Two strictly correlated electrons in a dot of 13 squares

In the continuous plane, the density ρ is constant on unit squares, listed with their lowest corners: A (1,0) 0.05, B (0,1) 0.1, C (1,1) 0.1, D (2,1) 0.1, E (3,1) 0.05, F (0,2) 0.1, G (1,2) 0.15, H (3,2) 0.1, J (0,3) 0.2, K (1,3) 0.25, L (2,3) 0.2, M (1,4) 0.4, P (2,4) 0.2. Pairs at distance d repel with w = 1/d. V is the least mean repulsion of any plan, a joint distribution of the 2 positions with density ρ.

Bounds on V are rounded outwards (lower ones down, upper ones up). Gaps come from the printed numbers.

With ∫rρ = (3.4, 6.4) and ∫r²ρ ≈ 30.63, the mean d² of a pair is at most about 2(30.63 − 52.52/2) = 8.74, which would need a fixed centre of mass. As w is falling and convex in d², V ≥ 0.338.

A plan on cell centres becomes a continuous one, with the same distances, when all particles slide together across their cells. This one gives V ≤ 0.419:
probability | cells | d² | repulsion, rounded
0.05 | AK | 9 | 0.333
0.1 | BM | 10 | 0.316
0.1 | CM | 9 | 0.333
0.1 | DM | 10 | 0.316
0.05 | EK | 8 | 0.354
0.1 | FP | 8 | 0.354
0.1 | GM | 4 | 0.500
0.05 | GP | 5 | 0.447
0.1 | HK | 5 | 0.447
0.2 | JL | 4 | 0.500
0.05 | KP | 2 | 0.707

For a lower bound, take any plan and round each coordinate up or down at random, independently and without bias, to a mesh of spacing h. That adds a variance of h²/6 on average, so if w″ ≤ κ the repulsion rises by at most κh²/6 for each pair and axis, or κh²/3 in all. Lowering 1/d to (3c² − d²)/(2c³) for d < c makes κ = 2/c³. Whatever the plan, each cell's weight goes equally to its corners, giving node occupations m. So for any potential u on the nodes, the rounded plan costs at least the mesh bound, Σmu + min(repulsion − Σu), minimized over all their configurations. For h = 1 and c = 2.6, with an optimal u rounded:
y = 0, x = 1, 2: m = 0.0125, 0.0125; u = 0, 0.007
y = 1, x = 0, 1, 2, 3, 4: m = 0.025, 0.0625, 0.0625, 0.0375, 0.0125; u = 0.035, 0.074, 0.091, 0.063, 0.022
y = 2, x = 0, 1, 2, 3, 4: m = 0.05, 0.1125, 0.0875, 0.0625, 0.0375; u = 0.111, 0.17, 0.187, 0.139, 0.063
y = 3, x = 0, 1, 2, 3, 4: m = 0.075, 0.175, 0.15, 0.075, 0.025; u = 0.159, 0.277, 0.306, 0.209, 0.091
y = 4, x = 0, 1, 2, 3: m = 0.05, 0.2125, 0.2625, 0.1; u = 0.142, 0.249, 0.277, 0.192
y = 5, x = 1, 2, 3: m = 0.1, 0.15, 0.05; u = 0.164, 0.181, 0.111
Rounded down, Σmu is 0.3912 and the minimum is −0.0354, with particles at (2, 3) and (1, 5).

Finer meshes, with upper bounds from sliding plans across cells of side h (the best of which stands for V in gap/V), give
h | nodes | c | mesh bound | κh²/3, rounded up | V ≥ | V ≤ | gap/V | time
1 | 24 | 2.6 | 0.355 | 0.038 | 0.317 | 0.419 | 27% | 0.02 s
1/2 | 74 | 2.4 | 0.372 | 0.013 | 0.359 | 0.393 | 8.9% | 0.03 s
1/3 | 150 | 2.3 | 0.3769 | 0.0061 | 0.3708 | 0.3862 | 4.0% | 0.06 s
1/4 | 252 | 2.2 | 0.3795 | 0.0040 | 0.3755 | 0.3845 | 2.4% | 0.1 s
1/6 | 534 | 2.1 | 0.3812 | 0.0020 | 0.3792 | 0.3834 | 1.1% | 0.4 s
1/8 | 920 | 2.1 | 0.38154 | 0.00113 | 0.38041 | 0.38294 | 0.66% | 1 s

Averages over the finest plan (uncertified):
one electron in | its partner's position | distance
A, around (1.5, 0.5) | (1.7, 3.6) | 3.2
B, around (0.5, 1.5) | (2.0, 3.9) | 2.9
C, around (1.5, 1.5) | (1.6, 4.4) | 2.9
D, around (2.5, 1.5) | (1.3, 4.2) | 3.0
E, around (3.5, 1.5) | (1.4, 3.7) | 3.0
F, around (0.5, 2.5) | (2.4, 4.2) | 2.6
G, around (1.5, 2.5) | (1.8, 4.8) | 2.4
H, around (3.5, 2.5) | (1.1, 3.7) | 2.8
J, around (0.5, 3.5) | (2.8, 3.5) | 2.4
K, around (1.5, 3.5) | (2.4, 2.3) | 2.8
L, around (2.5, 3.5) | (0.4, 3.3) | 2.4
M, around (1.5, 4.5) | (1.8, 2.0) | 2.7
P, around (2.5, 4.5) | (0.9, 2.8) | 2.4